A ladder of bounds on the lowest ¹A₁′, ³E₁′ and ¹E₁′ levels of two electrons on six charges 2/3 (centred pentagon, R = 2.5 bohr)

Two electrons move in the continuum around fixed point charges: X(2), X(3), X(4), X(5) and X(6) go round a regular pentagon, at a distance R from X(1) at its centre, where R = 2.5. In atomic units Ĥ = h₁ + h₂ + 1/r₁₂, with h = −∇²/2 − (2/3)/r_X(1) − (2/3)/r_X(2) − (2/3)/r_X(3) − (2/3)/r_X(4) − (2/3)/r_X(5) − (2/3)/r_X(6). Energies omit the Coulomb energy among the centres, 5·(4/9)/2.5 + 5·(4/9)/2.939 + 5·(4/9)/4.755 ≈ 2.112. The point group is D5h, with X(1) at (0, 0, 0) and X(2) at (2.50, 0, 0) and the others placed by symmetry. In each of the sectors ¹A₁′ (totally symmetric), ³E₁′ (transforming like x) and ¹E₁′, the levels are E₀ ≤ E₁ ≤ …, with each multiplet counted once. Enclose E₀.

Bounds are rounded outwards (lower ones and ρ down, upper ones up). Percentage gaps come from the printed numbers.

The simplest bound unites the centres. With the hydrogen-like g_A = −∇²/2 − 4/r_A, h = (1/6)g_X(1) + (1/6)g_X(2) + (1/6)g_X(3) + (1/6)g_X(4) + (1/6)g_X(5) + (1/6)g_X(6), so dropping the repulsion and filling each g's shells gives at least −16 for singlets (1s²) and −10 for triplets (1s 2s). The states of h below −0.367 are counted by the eigenvalues above 1 of its Birman–Schwinger kernel. Expanding that in 1224 Sturmians, with a bound on the rest, shows that eigenvalue number 29 is at most 0.983, so there are only 28: 5×a₁′ + 4×e₁′ + 3×a₂″ + 3×e₂′ + 2×e₁″ + e₂″. Gaussian orbitals |i⟩ approximate those, and e₂′ + e₁′ + a₁′ + e₁″ more allow for correlation. Bounds on their residuals prove h ≥ Σ eᵢ|i⟩⟨i| − 0.367(1 − P), where P projects on all 35. These are the main ones used below, with their radius about the centre of charge, their mean inverse distance from each kind of centre (which shows where they sit) and their e:

orbital | √⟨r²⟩ | ⟨1/r_X(1)⟩ | ⟨1/r_X(2)⟩ | e
1a₁′ | 1.92 | 0.79 | 0.41 | −1.5303
1e₁′ | 2.71 | 0.44 | 0.42 | −1.1921
2a₁′ | 3.21 | 0.60 | 0.35 | −0.9188
1e₂′ | 3.2 | 0.35 | 0.40 | −0.8985
3a₁′ | 4.0 | 0.30 | 0.26 | −0.6706
2e₁′ | 5.0 | 0.28 | 0.24 | −0.6134

¹A₁′ has 6·7/2 (a₁′⊗a₁′) + 5·6/2 (e₁′⊗e₁′) + 3·4/2 (a₂″⊗a₂″) + 4·5/2 (e₂′⊗e₂′) + 3·4/2 (e₁″⊗e₁″) + 1·2/2 (e₂″⊗e₂″) = 59 configurations. ³E₁′ has 6·5 (a₁′⊗e₁′) + 5·4 (e₁′⊗e₂′) + 3·3 (a₂″⊗e₁″) + 4·3/2 (e₂′⊗e₂′) + 3·1 (e₁″⊗e₂″) = 68 configurations. ¹E₁′ has 6·5 (a₁′⊗e₁′) + 5·4 (e₁′⊗e₂′) + 3·3 (a₂″⊗e₁″) + 4·5/2 (e₂′⊗e₂′) + 3·1 (e₁″⊗e₂″) + 1·2/2 (e₂″⊗e₂″) = 73 configurations. Without repulsion a configuration has its bare energy, the sum of its e. A state with an electron outside P is only known to lie above −1.5303 − 0.367 = −1.8973, a ceiling on every bound from these orbitals. Bazley's projection restores part of the repulsion: by Cauchy–Schwarz, 1/r₁₂ is at least the operator that is (Q r₁₂ Q)⁻¹ on a set Q of configurations and 0 elsewhere, so that replacement lowers every level.

Alone in Q, a configuration is lifted by 1/⟨r₁₂⟩, which is less than its true ⟨1/r₁₂⟩, while the others stay at their bare energies. The lowest few are:

sector | configuration | bare | ⟨r₁₂⟩ | bare + 1/⟨r₁₂⟩ | ⟨1/r₁₂⟩
¹A₁′ | (1a₁′)² | −1.5303 − 1.5303 = −3.0606 | 2.480 | −2.66 | 0.526
¹A₁′ | 1a₁′ 2a₁′ | −1.5303 − 0.9188 = −2.4491 | 3.293 | −2.15 | 0.469
¹A₁′ | (1e₁′)² | −1.1921 − 1.1921 = −2.3842 | 3.420 | −2.09 | 0.428
¹A₁′ | 1a₁′ 3a₁′ | −1.5303 − 0.6706 = −2.2009 | 4.197 | −1.96 | 0.291
³E₁′ | 1a₁′ 1e₁′ | −1.5303 − 1.1921 = −2.7224 | 3.537 | −2.44 | 0.323
³E₁′ | 1a₁′ 2e₁′ | −1.5303 − 0.6134 = −2.1437 | 5.016 | −1.94 | 0.239
³E₁′ | 1e₁′ 2a₁′ | −1.1921 − 0.9188 = −2.1109 | 4.247 | −1.88 | 0.293
³E₁′ | 1e₁′ 1e₂′ | −1.1921 − 0.8985 = −2.0906 | 3.937 | −1.84 | 0.301
¹E₁′ | 1a₁′ 1e₁′ | −1.5303 − 1.1921 = −2.7224 | 2.622 | −2.34 | 0.489
¹E₁′ | 1a₁′ 2e₁′ | −1.5303 − 0.6134 = −2.1437 | 4.969 | −1.94 | 0.274
¹E₁′ | 1e₁′ 2a₁′ | −1.1921 − 0.9188 = −2.1109 | 3.454 | −1.82 | 0.377
¹E₁′ | 1e₁′ 1e₂′ | −1.1921 − 0.8985 = −2.0906 | 3.842 | −1.83 | 0.375

With Q made of all configurations of the lowest orbitals (29 s in all), each sector's first two levels are bounded as follows:

orbitals | size of Q in ¹A₁′ | E₀ ≥ | E₁ ≥ | size of Q in ³E₁′ | E₀ ≥ | E₁ ≥ | size of Q in ¹E₁′ | E₀ ≥ | E₁ ≥
1 | 1 | −2.6575 | −2.4491 | 0 | −2.7224 | −2.1437 | 0 | −2.7224 | −2.1437
3 | 2 | −2.6478 | −2.4491 | 1 | −2.4397 | −2.1437 | 1 | −2.3410 | −2.1437
4 | 3 | −2.6458 | −2.4491 | 1 | −2.4397 | −2.1437 | 1 | −2.3410 | −2.1437
5 | 5 | −2.6350 | −2.2009 | 2 | −2.4325 | −2.1437 | 2 | −2.3410 | −2.1437
9 | 7 | −2.6342 | −2.2009 | 4 | −2.4292 | −2.1437 | 5 | −2.3305 | −2.1437
14 | 14 | −2.6321 | −2.1137 | 12 | −2.4257 | −1.9959 | 14 | −2.3226 | −1.9959
20 | 24 | −2.6300 | −2.1083 | 20 | −2.4249 | −1.9959 | 24 | −2.3216 | −1.9959
28 | 41 | −2.6292 | −2.1059 | 43 | −2.4238 | −1.9343 | 47 | −2.3189 | −1.9278
32 | 50 | −2.6273 | −2.1003 | 59 | −2.4223 | −1.9326 | 64 | −2.3150 | −1.9258
35 | 59 | −2.6257 | −2.0986 | 68 | −2.4219 | −1.9323 | 73 | −2.3138 | −1.9254

For a normalized ψ of K symmetrized correlated Gaussians, λ = ⟨Ĥ⟩ is an upper bound and r = (Ĥ − λ)ψ is the residual. If λ < ρ ≤ E₁, then (Ĥ − E₀)(Ĥ − ρ) ≥ 0, which gives Temple's E₀ ≥ λ − ‖r‖²/(ρ − λ). Even with half its kinetic energy, h is certified to stay above −1.84. So with T the electrons' kinetic energy and any s > 0, Ĥ + c ≥ (T + s)/2 for c = 3.68 + s/2. Dividing the product by Ĥ + c discounts the residual's short wavelengths, and gives the weighted bound E₀ ≥ λ − μ(ρ + c)/(ρ − λ) for a certified μ ≥ 2⟨r|(T + s)⁻¹|r⟩. Both norms are rounded up far enough to cover the rounding of λ.

¹A₁′ has ρ = −2.099, s = 0.5 and c = 3.93:

K | λ | ‖r‖² | μ | Temple's bound | weighted bound | seconds
2 | −2.584 | 0.237 | 0.0665 | −3.073 | −2.836 | 0.1
4 | −2.6042 | 0.186 | 0.0237 | −2.973 | −2.6901 | 0.3
8 | −2.6121 | 0.101 | 0.00529 | −2.809 | −2.6310 | 0.8
16 | −2.61383 | 0.0508 | 0.00117 | −2.7126 | −2.61800 | 2.5
32 | −2.614224 | 0.0215 | 0.000156 | −2.6560 | −2.614779 | 6.2
64 | −2.6142744 | 0.00955 | 1.62×10⁻⁵ | −2.6329 | −2.6143320 | 24
128 | −2.61427964 | 0.00333 | 1.68×10⁻⁶ | −2.62075 | −2.61428561 | 90

In the last row ρ − λ = 0.51527964, so the weighted bound subtracts 1.68×10⁻⁶·1.831/0.51527964 ≤ 0.00000597.

³E₁′ has ρ = −1.933, s = 0.5 and c = 3.93:

K | λ | ‖r‖² | μ | Temple's bound | weighted bound | seconds
2 | −2.392 | 0.197 | 0.0485 | −2.822 | −2.604 | 0.1
4 | −2.4099 | 0.142 | 0.0169 | −2.708 | −2.4807 | 0.2
8 | −2.4149 | 0.0945 | 0.00640 | −2.611 | −2.4415 | 0.5
16 | −2.41698 | 0.0531 | 0.00148 | −2.527 | −2.42309 | 1.4
32 | −2.417473 | 0.0239 | 0.000242 | −2.4669 | −2.418471 | 5.6
64 | −2.417554 | 0.0106 | 3.89×10⁻⁵ | −2.4395 | −2.417715 | 21
128 | −2.4175656 | 0.00502 | 4.84×10⁻⁶ | −2.4280 | −2.4175856 | 87

In the last row ρ − λ = 0.4845656, so the weighted bound subtracts 4.84×10⁻⁶·1.997/0.4845656 ≤ 0.0000200.

¹E₁′ has ρ = −1.926, s = 0.5 and c = 3.93:

K | λ | ‖r‖² | μ | Temple's bound | weighted bound | seconds
2 | −2.256 | 0.255 | 0.0907 | −3.029 | −2.807 | 0.07
4 | −2.280 | 0.213 | 0.0425 | −2.882 | −2.521 | 0.2
8 | −2.2965 | 0.129 | 0.0110 | −2.645 | −2.3560 | 0.6
16 | −2.3000 | 0.0696 | 0.00312 | −2.487 | −2.3168 | 1.4
32 | −2.30115 | 0.0363 | 0.000596 | −2.3980 | −2.30434 | 5.6
64 | −2.301339 | 0.0157 | 9.19×10⁻⁵ | −2.3432 | −2.301830 | 21
128 | −2.3013688 | 0.00775 | 1.13×10⁻⁵ | −2.3221 | −2.3014292 | 87

In the last row ρ − λ = 0.3753688, so the weighted bound subtracts 1.13×10⁻⁵·2.004/0.3753688 ≤ 0.0000604.

Here are the lower bounds together. In brackets is each one's gap to the best upper bound, relative to the ionization energy (the ion's ground energy, from a separate trial function, less this level's upper bound: −1.530 + 2.614 = 1.084 for ¹A₁′, −1.530 + 2.417 = 0.887 for ³E₁′, −1.530 + 2.301 = 0.771 for ¹E₁′).

method | ¹A₁′ | ³E₁′ | ¹E₁′
united centres | −16 (1235%) | −10 (855%) | −16 (1777%)
bare | −3.0606 (41%) | −2.7224 (34%) | −2.7224 (55%)
Bazley, one configuration | −2.6575 (4.0%) | −2.4397 (2.5%) | −2.3410 (5.1%)
Bazley, 35 orbitals | −2.6257 (1.1%) | −2.4219 (0.49%) | −2.3138 (1.6%)
Temple | −2.62075 (0.60%) | −2.4280 (1.2%) | −2.3221 (2.7%)
weighted | −2.61428561 (0.00055%) | −2.4175856 (0.0023%) | −2.3014292 (0.0078%)
E₀ ∈ | [−2.61428561, −2.61427964] | [−2.4175856, −2.4175656] | [−2.3014292, −2.3013688]

³E₁′ − ¹A₁′ is in [0.19669404, 0.19672001], and the first row whose bound on ³E₁′ proves that order is "Bazley, one configuration". ¹E₁′ − ¹A₁′ is in [0.31285044, 0.31291681], and the first row whose bound on ¹E₁′ proves that order is "Bazley, one configuration". Adding at most 2.113 for the centres puts ¹A₁′ below −0.501, at least 0.056 below separated centres with one 1s electron on a charge 2/3 and one 1s electron on another charge 2/3 (−2/9 − 2/9 = −4/9), which is not the only way to break up. Adding at least 2.112 for the centres puts ³E₁′ above −0.306, at least 0.138 above separated centres with one 1s electron on a charge 2/3 and one 1s electron on another charge 2/3. The lowest triplet is ³E₁′, as the same methods give ³A₂″ ≥ −2.1595, ³A₁′ ≥ −2.1544, ³E₂′ ≥ −2.1356 and at least −2.0932 in every other sector. The last trial functions have these means, which are not bounds (Σ runs over the electrons, and equivalent centres are averaged):

state | kinetic energy | r₁₂ | 1/r₁₂ | Σ1/r_X(1) | Σ1/r_X(2)
¹A₁′ | 0.609 | 3.20 | 0.381 | 1.328 | 0.815
³E₁′ | 0.765 | 3.93 | 0.286 | 1.123 | 0.816
¹E₁′ | 0.761 | 3.31 | 0.364 | 1.162 | 0.795